Vibrational levels v = 0 to 8 of ⁹Be¹⁴N⁻

The ³Π state of ⁹Be¹⁴N⁻, not rotating and with electron spin ignored, is modelled in cm⁻¹ on the whole line by

H = −12.3 d²/dx² + V, V = 26800y² + 1800y³ − 800y⁴ − 1500y⁵ + 500y⁶, y = 1 − e⁻ˣ < 1.

Here x = 2(r − 1.5) for a bond length r in Å, and the reduced mass 5.4832 u gives the kinetic coefficient K = 12.3. V was fitted to B3LYP/def2-TZVPPD energies from 1.26 to 1.97 Å (rms error 4 cm⁻¹ about its unrounded minimum) and made to keep a single well outside that range; the rounded numbers define H.

Enclose the eigenvalues E₀ < … < E₈. Could a single Morse curve have these 9 levels? All claims are about this model, not about experiment.

Bounds, including derived ones and any figure marked "at least", are rounded outwards (lower ones down, upper ones up). Unless stated otherwise, widths and differences come from the printed numbers.

A lower bound on E₈ from a trial function needs one on E₉ first. The Morse curve M = 26400(y + 0.008)² − 59 lies under V, since V − M ≈ 57.31 − 422.4y + 400y² + 1800y³ − 800y⁴ − 1500y⁵ + 500y⁶ is never negative for y ≤ 1 (Sturm's theorem). Its levels, 1148.802(v + ½) − 12.3(v + ½)² − 59, are lower bounds by the min–max principle: E₀ ≥ 512.3, E₁ ≥ 1636.5, E₂ ≥ 2736.1, E₃ ≥ 3811.1, E₄ ≥ 4861.5, E₅ ≥ 5887.3, E₆ ≥ 6888.5, E₇ ≥ 7865.1, E₈ ≥ 8817.1 and E₉ ≥ 9744.5.

As trial functions take φ_v = exp(−(46.35 − v)x − 46.6e⁻ˣ) L_v^(92.7 − 2v)(93.2e⁻ˣ), with L a Laguerre polynomial. They are the eigenfunctions of a Morse curve close to 26710(y + 0.00536)², and their mean energies ε and variances σ² are rational. Kato's inequalities, ε − σ²/(β − ε) ≤ E_v ≤ ε + σ²/(ε − α) for E_(v−1) ≤ α < ε < β ≤ E_(v+1), pass each level's best bound so far to its neighbour. Going down, the first step is 8903.366 − 1981.1/(9744.5 − 8903.366) for E₈. Going up from E₀ ≤ 571.49, the first step is 1695.952 + 1293.6/1124.462 for E₁.

v | ε | σ² | lower | upper
0 | 571.488 | 590.0 | 570.96 | 571.49
1 | 1695.952 | 1293.6 | 1694.77 | 1697.11
2 | 2797.014 | 1341.3 | 2795.76 | 2798.24
3 | 3874.508 | 1127.0 | 3873.43 | 3875.56
4 | 4928.280 | 907.3 | 4927.39 | 4929.15
5 | 5958.185 | 834.2 | 5957.35 | 5959.00
6 | 6964.085 | 982.2 | 6963.08 | 6965.07
7 | 7945.852 | 1370.7 | 7944.41 | 7947.25
8 | 8903.366 | 1981.1 | 8901.01 | 8905.44

Lehmann's method uses all functions at once: if (H − λ)(H − 9744.5) is negative on a j-dimensional space, at least j levels lie between λ and 9744.5, and as at most 9 lie below that, E_(9−j) > λ. Take exp(−(38.35 + k)x − 46.6e⁻ˣ) for k = 0, …, N − 1, which span φ₀ to φ₈ at N = 9. With Ritz values from above, the widths for some of the levels, in parts per million of the fundamental (1125 cm⁻¹), are as follows. The first row is the table above, and the others are taken before rounding. Only the first row's time includes optimizing the exponents.

functions | E₀ | E₁ | E₄ | E₆ | E₇ | E₈ | time
one each | 470 | 2100 | 1600 | 1800 | 2500 | 3900 | 800 ms
N = 9 | <0.001 | 0.0011 | 20 | 220 | 450 | 1500 | 10 ms
N = 13 | <0.001 | <0.001 | <0.001 | 0.013 | 0.16 | 9.0 | 10 ms
N = 17 | <0.001 | <0.001 | <0.001 | <0.001 | <0.001 | <0.001 | 20 ms

For v = 2, 3 and 4, ε is provably below E_v (by up to 0.12), so the mean alone would have been a false upper bound. The best of these enclosures for ⁹Be¹⁴N⁻, rounded outwards, are:

v | E_v | E_v − 2E_(v−1) + E_(v−2)
0 | [570.9844, 570.9845] | –
1 | [1695.8301, 1695.8302] | –
2 | [2797.0811, 2797.0812] | [−23.5949, −23.5945]
3 | [3874.6273, 3874.6274] | [−23.7050, −23.7046]
4 | [4928.3584, 4928.3585] | [−23.8153, −23.8149]
5 | [5958.1644, 5958.1645] | [−23.9253, −23.9249]
6 | [6963.9361, 6963.9362] | [−24.0345, −24.0341]
7 | [7945.5666, 7945.5667] | [−24.1414, −24.1410]
8 | [8902.9516, 8902.9517] | [−24.2457, −24.2453]

A Morse spectrum has equal second differences, so these levels are not one. Extrapolating it from the lowest three gives 28E₂ − 48E₁ + 21E₀ for v = 8. That lies in [8909.0936, 8909.1033], and is too high by at least 6.1 cm⁻¹.

Gaps and ratios use the printed bounds unless stated. Intermediate decimals and uncertified values are each rounded from full precision.